The ground-state spin of spins 1/2 and 1 on a pair of butterflies linked at the bodies

Sites 1, 2, 4…8 have spin s = 1; site 3 has spin s = 1/2. H = Σ J Sᵢ·Sⱼ over 12 bonds:
J = 4 on 1–2, 1–3, 1–5, 2–3, 2–6
J = 1 on 1–4, 2–4, 5–6, 5–8, 6–8
J = −1 on 5–7, 6–7
Without diagonalizing, which total spin from 1/2 to 15/2 has the least energy E(S)? M is the total Sᶻ.

Bounds are rounded outwards (lower ones down, upper ones up). Differences and the percentage come from the printed bounds.

Lieb–Mattis fails on the loop 1–2–3–1, with its 3 antiferromagnetic bonds. A best collinear state turns 2, 5 down and frustrates 1–3, 1–4, 5–7, 6–8, for an energy −23 + 2×5 = −13 and |M| = 7/2. Others tie with it at |M| = 1/2, 3/2 and 5/2.

S(A) sums the spins on the sites A, and a ⊗ b → c gives the sizes of two spins and of their sum. In a coupled state Sᵢ acts as gᵢS(A) (projection theorem), with g = 1 at first. Joining A to B adds the energy K times the product S(A)·S(B), where K = Σ J gᵢgⱼ over the bonds between them:
  Align S(3,5) to 3/2: g = 1/3 for s = 1/2 and 2/3 for s = 1.
  Align S(4,6) to 2: g = 1/2.
  S₁ with S(3,5), 1 ⊗ 3/2 → 1/2: product (0.75 − 2 − 3.75)/2 = −2.5, K = 4×(1/3) + 4×(2/3) = 4, energy −10; g scales by (2 − 2.5)/0.75 = −2/3 and 5/3.
  S₂ with S(4,6), 1 ⊗ 2 → 1: product (2 − 2 − 6)/2 = −3, K = 1×(1/2) + 4×(1/2) = 2.5, energy −7.5; g scales by (2 − 3)/2 = −1/2 and 3/2.
  S(1,3,5) with S(2,4,6), 1/2 ⊗ 1 → 3/2: product (3.75 − 0.75 − 2)/2 = 0.5, K = 4×(−2/3)×(−1/2) + 1×(−2/3)×(3/4) + 4×(−1/2)×(5/9) + 1×(3/4)×(10/9) = 5/9, energy 5/18; g scales by (0.75 + 0.5)/3.75 = 1/3 and 2/3.
  S(1…6) with S₇, 3/2 ⊗ 1 → 5/2: product (8.75 − 3.75 − 2)/2 = 1.5, K = −1×(10/27) − 1×(1/2) = −47/54, energy −47/36; g scales by (3.75 + 1.5)/8.75 = 3/5 and 2/5.
  S(1…7) with S₈, 5/2 ⊗ 1 → 3/2: product (3.75 − 8.75 − 2)/2 = −3.5, K = 1×(2/9) + 1×(3/10) = 47/90, energy −329/180.
So min E ≤ −10 − 7.5 + 5/18 − 47/36 − 329/180 = −916/45, with S = 3/2. A matrix-product state certifies E(3/2) ≤ −22.702. Any sector with a lower bound above that is out.

Split H − 6.5M into solvable pieces, whose minima add up to a lower bound. M′ is a piece's own M:
  1.5 S₁·S₅ − 1.5M′ is least at 1 ⊗ 1 → 0: 1.5×(−2) − 1.5×0 = −3; likewise S₂·S₆
  −S₅·S₇ is least at 1 ⊗ 1 → 2: −1; likewise S₆·S₇
  0.5 S₁·S(2,5) is least at 1 ⊗ 2 → 1: 0.5×(−3) = −1.5; likewise S₂·S(1,6)
  2 S₁·S(3,5) − 3M′ is least at 1 ⊗ 3/2 → 1/2: 2×(−2.5) − 3×(1/2) = −6.5; likewise S₂·S(3,6)
  S(1,2,3)² − 0.5M′ is least at spin 1/2: 0.75 − 0.5×(1/2) = 0.5
  0.5 S(1,2,4)² − 1.5M′ is least at spin 1: 0.5×2 − 1.5×1 = −0.5
  0.5 S(5,6,8)² − 2M′ is least at spin 1: 0.5×2 − 2×1 = −1
Bonds in several pieces get their full J: 2 + 1 + 2×0.5 = 4 on 1–2; 2×2 = 4 on 1–3; 2 + 1.5 + 0.5 = 4 on 1–5 (and bonds equivalent by symmetry). The pieces' fields total 3 + 2×1.5 + 0.5 = 6.5 on 1, 2; 2×3 + 0.5 = 6.5 on 3; 1.5 on 4; 3 + 2 + 1.5 = 6.5 on 5, 6; 0 on 7; 2 on 8. The field missing on single spins costs at most 5×1 + 6.5×1 + 4.5×1 = 16. Subtract the squares' s(s+1) terms, 10.75. The sum is −2×3 − 2×1 − 2×1.5 − 2×6.5 + 0.5 − 0.5 − 1 − 16 − 10.75 = −51.75, so at M = S, E(S) ≥ −51.75 + 6.5S. That reaches −22.702 at S ≈ 4.47, and excludes S ≥ 9/2.

A moment bound minimizes ⟨H⟩ requiring only ⟨O†O⟩ ≥ 0 for spin polynomials O of a given degree (at degree 3, scalars and vectors on connected sites), and that S² acts as S(S+1) in the moments used. Optimality adds two facts about a sector's lowest state: ⟨[H, Sᵢ·Sⱼ×Sₖ]⟩ = 0, and ⟨[O, [H, O]]⟩ ≥ 0 for O = Σ c Sᵢ·Sⱼ. Certified bounds on E(S) (costs are for S = 3/2), with a dash where one wasn't run:
S | multiplets | degree 1 (18 moments, <0.1 s) ≥ | degree 2 (226, 0.1 s) ≥ | + optimality (226, 0.1 s) ≥ | + degree 3 (953, 0.8 s) ≥ | trial ≤
1/2 | 127 | −30.297 | −22.655 | −22.491 | −22.093 | −22.017
3/2 | 196 | −31.517 | −23.278 | −23.117 | −22.729 | −22.702
5/2 | 189 | −31.924 | −22.695 | −22.575 | −22.116 | −22.053
7/2 | 133 | −30.628 | −21.473 | – | – | –
9/2 | 70 | −28.876 | −17.823 | – | – | –
The spins not listed are already excluded.

Degree 1 removes none; degree 2 removes S = 1/2, 5/2 and 7/2. E(3/2) is enclosed to 0.027 (0.12% of 22.702). So the ground state has S = 3/2. The lowest level of another spin lies between −22.116 + 22.702 = 0.586 and −22.053 + 22.729 = 0.676 higher. In H − hM, no higher spin crosses before h = 0.586.

Uncertified mean ⟨Sᶻᵢ⟩ at M = S = 3/2 in the last relaxation (trial state in brackets): −0.27 (−0.27) on {1,2}, 0.28 (0.29) on {3}, 0.84 (0.84) on {4}, 0.31 (0.31) on {5,6}, 0.87 (0.87) on {7}, −0.57 (−0.57) on {8}. Over all sites they add up to M, apart from rounding.